Sobolev-type inequalities for a Coulomb-plus-cubic potential in three dimensions

(a) A particle in three dimensions has H = −∇² + V with V = r³ − 16/r (ħ²/2m = 1). E₀ is its lowest energy with angular momentum ℓ = 3. Bound E₀ from below by integrals over the classically allowed region.
(b) As in (a), with V = 4r³ − 16/r.
(c) As in (a), with V = 9r³ − 16/r.

Bounds are rounded outwards (lower ones down, upper ones up), and integrals are rounded up. Gaps and percentages come from the rounded numbers as printed.

(a) Writing ψ = r³Yf(r), with Y a spherical harmonic, makes f a radial function in 9 dimensions, with ∇²f = f″ + 8f′/r and weight r⁸.

On the line, a well −v binds with energy at most κ², where κ^(2p − 1) = Cₚ∫vᵖ, C₁ = 1/2, C₂ = 3/16 and C₃ = 5/36 (Keller's sharp form of Sobolev's inequality). In the variable ln r, H ≥ μ says that the well r²(μ − V) binds with κ ≤ 7/2. V increases, so for μ = V(R) it is enough that Cₚ∫r^(2p − 1)(μ − V)ᵖ dr over (0, R) is at most (7/2)^(2p − 1).

With r = Rs, μ − V = a(1 − s³) + b(1/s − 1), where a = R³ and b = 16/R. Let Iₚ = ∫r^(2p − 1)(μ − V)ᵖ over (0, R).

I₁ = R²(3a/10 + b/2) = 3R⁵/10 + 8R. At R = 0.8, with each term rounded up, that is at most 0.099 + 6.4 = 6.499, within the allowed 7, so E₀ ≥ 0.8³ − 16/0.8 = −2436/125 > −19.49.

I₂ = R⁴(9a²/140 + 5ab/42 + b²/12) = 9R¹⁰/140 + 40R⁶/21 + 64R²/3. At R = 1.93, with each term rounded up, that is at most 46.1 + 98.5 + 79.5 = 224.1, within the allowed 686/3, so E₀ ≥ 1.93³ − 16/1.93 > −1.11.

I₃ = R⁶(a³/60 + 13a²b/330 + 4ab²/105 + b³/60) = R¹⁵/60 + 104R¹¹/165 + 1024R⁷/105 + 1024R³/15. At R = 2.005, with each term rounded up, that is at most 567 + 1327 + 1271 + 551 = 3716, within the allowed 151263/40, so E₀ ≥ 2.005³ − 16/2.005 > 0.08.

Upper bound. The mean energy of any trial state is at least E₀. The state f = e^(−a²r²/2) has ⟨rⁿ⁺²⟩/⟨rⁿ⟩ = (n + 9)/(2a²) and ⟨r⟩ = 128/(35√π·a), and kinetic energy 9a²/2. So ⟨H⟩ = 9a²/2 + 128/(7√π·a³) − 512a/(35√π), which has a minimum near a = 1.54, and a = 3/2 gives E₀ ≤ 81/8 + 1024/(189√π) − 768/(35√π) < 0.81.

So 0.08 ≤ E₀ ≤ 0.81, a gap of 6.8% of the kinetic energy (10.8). Numerically (uncertified) E₀ ≈ 0.678. On the same scale the lower bounds −19.49, −1.11 and 0.08 miss it by 187%, 17% and 5.5%, and the upper by 1.2%.

(b) With r = Rs, μ − V = a(1 − s³) + b(1/s − 1), where a = 4R³ and b = 16/R.

I₁ = R²(3a/10 + b/2) = 6R⁵/5 + 8R. At R = 0.8, with each term rounded up, that is at most 0.394 + 6.4 = 6.794, within the allowed 7, so E₀ ≥ 4·0.8³ − 16/0.8 = −2244/125 > −17.96.

I₂ = R⁴(9a²/140 + 5ab/42 + b²/12) = 36R¹⁰/35 + 160R⁶/21 + 64R²/3. At R = 1.53, with each term rounded up, that is at most 72.4 + 97.8 + 50 = 220.2, within the allowed 686/3, so E₀ ≥ 4·1.53³ − 16/1.53 > 3.86.

I₃ = R⁶(a³/60 + 13a²b/330 + 4ab²/105 + b³/60) = 16R¹⁵/15 + 1664R¹¹/165 + 4096R⁷/105 + 1024R³/15. At R = 1.575, with each term rounded up, that is at most 972 + 1492 + 938 + 267 = 3669, within the allowed 151263/40, so E₀ ≥ 4·1.575³ − 16/1.575 > 5.46.

Upper bound. The state f = e^(−a²r²/2) has ⟨rⁿ⁺²⟩/⟨rⁿ⟩ = (n + 9)/(2a²) and ⟨r⟩ = 128/(35√π·a), and kinetic energy 9a²/2. So ⟨H⟩ = 9a²/2 + 512/(7√π·a³) − 512a/(35√π), which has a minimum near a = 1.92, and a = 15/8 gives E₀ ≤ 2025/128 + 262144/(23625√π) − 192/(7√π) < 6.61.

So 5.46 ≤ E₀ ≤ 6.61, a gap of 6.8% of the kinetic energy (16.8). Numerically (uncertified) E₀ ≈ 6.495. On the same scale the lower bounds −17.96, 3.86 and 5.46 miss it by 146%, 16% and 6.2%, and the upper by 0.68%.

(c) With r = Rs, μ − V = a(1 − s³) + b(1/s − 1), where a = 9R³ and b = 16/R.

I₁ = R²(3a/10 + b/2) = 27R⁵/10 + 8R. At R = 0.7, with each term rounded up, that is at most 0.454 + 5.6 = 6.054, within the allowed 7, so E₀ ≥ 9·0.7³ − 16/0.7 > −19.78.

I₂ = R⁴(9a²/140 + 5ab/42 + b²/12) = 729R¹⁰/140 + 120R⁶/7 + 64R²/3. At R = 1.33, with each term rounded up, that is at most 90.2 + 94.9 + 37.8 = 222.9, within the allowed 686/3, so E₀ ≥ 9·1.33³ − 16/1.33 > 9.14.

I₃ = R⁶(a³/60 + 13a²b/330 + 4ab²/105 + b³/60) = 243R¹⁵/20 + 2808R¹¹/55 + 3072R⁷/35 + 1024R³/15. At R = 1.363, with each term rounded up, that is at most 1265 + 1540 + 768 + 173 = 3746, within the allowed 151263/40, so E₀ ≥ 9·1.363³ − 16/1.363 > 11.05.

Upper bound. The state f = e^(−a²r²/2) has ⟨rⁿ⁺²⟩/⟨rⁿ⟩ = (n + 9)/(2a²) and ⟨r⟩ = 128/(35√π·a), and kinetic energy 9a²/2. So ⟨H⟩ = 9a²/2 + 1152/(7√π·a³) − 512a/(35√π), which has a minimum near a = 2.21, and a = 9/4 gives E₀ ≤ 729/32 + 8192/(567√π) − 1152/(35√π) < 12.37.

So 11.05 ≤ E₀ ≤ 12.37, a gap of 6.0% of the kinetic energy (22.1). Numerically (uncertified) E₀ ≈ 12.279. On the same scale the lower bounds −19.78, 9.14 and 11.05 miss it by 145%, 14% and 5.6%, and the upper by 0.41%.